Counting the levels of a linear potential with an exponential centre

In the continuum in three dimensions, H = −∇² + V(r) (ħ = 1, mass ½), with V(r) = r + 8e^(−3r). For E = 7.6, 6 and 5, limit the number N(ℓ) of levels below E with angular momentum ℓ, and the total Σ(2ℓ + 1)N(ℓ).

Limits and their constants are rounded outwards to the digits shown (lower ones down, upper ones up), before being turned into whole counts. The tables' limits and the percentages come from the printed numbers.

In t = ln r, N(ℓ) counts the levels of −d²/dt² − q below −λ², where λ = ℓ + ½ and q = r²(E − V). At E = 7.6, q = r²(7.6 − r − 8e^(−3r)), which peaks at r ≈ 5.1 and vanishes at 0.0179 and 7.60. As q ≤ 65.04 ≤ 8.5², only ℓ ≤ 7 can count (Hardy). Each nodal interval needs its own share of ∫q₊^p dt, where q₊ = max(q, 0) (Bargmann for p = 1, otherwise Glaser–Martin–Grosse–Thirring):
∫q₊ dt ≈ 72.274, times 1/2, gives N ≤ 36.14/λ
∫q₊² dt ≈ 3204.5, times 3/16, gives N ≤ 600.9/λ³
∫q₊⁴ dt ≈ 9373900, times 945/8192, gives N ≤ 1082000/λ⁷
Solvable wells in t, with y ∝ r^b, give both limits. Morse's c + A(2y − y²) has ⌈(√A − √(λ² − c))/|b| − ½⌉ levels. A negative count means none. Interval arithmetic proves:
(a) Aimed at ℓ = 0, y = (r/5.1)² allows q ≥ −0.09 + 65(2y − y²), so N ≥ ⌈3.531 − √(λ² + 0.09)/2⌉.
(b) Aimed at ℓ = 0, y = (r/5.1)^(3/2) allows q ≤ 0.06 + 65(2y − y²), so N ≤ ⌈4.875 − 2√(λ² − 0.06)/3⌉.
The table has the three integral limits that depend on λ, which are to be rounded down, and the lettered ones, which are to be rounded up. Then come the range that all the limits prove, and the true N from a validated node count.
ℓ | p=1 | p=2 | p=4 | (a) | (b) | proved | N
0 | 72.3 | 4810 | 139000000 | 3.23 | 4.59 | 4–5 | 4
1 | 24.1 | 179 | 63400 | 2.76 | 3.89 | 3–4 | 4
2 | 14.5 | 38.5 | 1780 | 2.27 | 3.22 | 3–4 | 3
3 | 10.4 | 14.1 | 169 | 1.77 | 2.55 | 2–3 | 3
4 | 8.04 | 6.60 | 28.96 | 1.27 | 1.88 | 2 | 2
5 | 6.58 | 3.62 | 7.11 | 0.77 | 1.22 | 1–2 | 1
6 | 5.56 | 2.19 | 2.21 | 0.27 | 0.55 | 1 | 1
7 | 4.82 | 1.43 | 0.82 | −0.23 | −0.12 | 0 | 0
The total, 94, is bracketed by 4 + 9 + 15 + 14 + 18 + 11 + 13 = 84 and 5 + 12 + 20 + 21 + 18 + 22 + 13 = 111. For ℓ ≤ 7, Bargmann alone allows 547, and all the integrals 397. Numerically, as λ rises from ½, N drops at λ ≈ 1.74, 3.64, 5.44 and 7.20. These have Σλ ≈ 18.02 and Σλ³ ≈ 587.7, which are 50% and 98% of their Lieb–Thirring limits, 36.14 and 600.9.

At E = 6, q = r²(6 − r − 8e^(−3r)), which peaks at r ≈ 4.0 and vanishes at 0.102 and 6.00. As q ≤ 32 ≤ 6.5², only ℓ ≤ 5 can count. The integrals are about 35.114, 772.37 and 548600, so N ≤ 17.56/λ, 144.9/λ³ and 63290/λ⁷.
(a) Aimed at ℓ = 0, y = (r/4)² allows q ≥ −0.15 + 32(2y − y²), so N ≥ ⌈2.328 − √(λ² + 0.15)/2⌉.
(b) Aimed at ℓ = 0, y = (r/4)^(3/2) allows q ≤ 32(2y − y²), so N ≤ ⌈3.272 − 2λ/3⌉.
ℓ | p=1 | p=2 | p=4 | (a) | (b) | proved | N
0 | 35.2 | 1160 | 8110000 | 2.01 | 2.94 | 3 | 3
1 | 11.8 | 42.94 | 3710 | 1.55 | 2.28 | 2–3 | 2
2 | 7.03 | 9.28 | 104 | 1.06 | 1.61 | 2 | 2
3 | 5.02 | 3.38 | 9.84 | 0.56 | 0.94 | 1 | 1
4 | 3.91 | 1.60 | 1.70 | 0.06 | 0.28 | 1 | 1
5 | 3.20 | 0.88 | 0.42 | −0.43 | −0.39 | 0 | 0
The total, 35, is bracketed by 3 + 6 + 10 + 7 + 9 = 35 and 3 + 9 + 10 + 7 + 9 = 38.

At E = 5, q = r²(5 − r − 8e^(−3r)), which peaks at r ≈ 3.3 and vanishes at 0.168 and 5.00. As q ≤ 18.52 ≤ 4.5², only ℓ ≤ 3 can count. The integrals are about 19.957, 256.37 and 61215, so N ≤ 9.979/λ, 48.07/λ³ and 7062/λ⁷.
(a) Aimed at ℓ = 0, y = (r/3.3)² allows q ≥ −0.18 + 18(2y − y²), so N ≥ ⌈1.621 − √(λ² + 0.18)/2⌉.
(b) Aimed at ℓ = 0, y = (r/3.3)^(3/2) allows q ≤ 19(2y − y²), so N ≤ ⌈2.406 − 2λ/3⌉.
ℓ | p=1 | p=2 | p=4 | (a) | (b) | proved | N
0 | 19.96 | 385 | 904000 | 1.29 | 2.08 | 2–3 | 2
1 | 6.66 | 14.3 | 414 | 0.84 | 1.41 | 1–2 | 2
2 | 3.992 | 3.08 | 11.6 | 0.35 | 0.74 | 1 | 1
3 | 2.86 | 1.13 | 1.10 | −0.15 | 0.08 | 0–1 | 0
The total, 13, is bracketed by 2 + 3 + 5 = 10 and 3 + 6 + 5 + 7 = 21.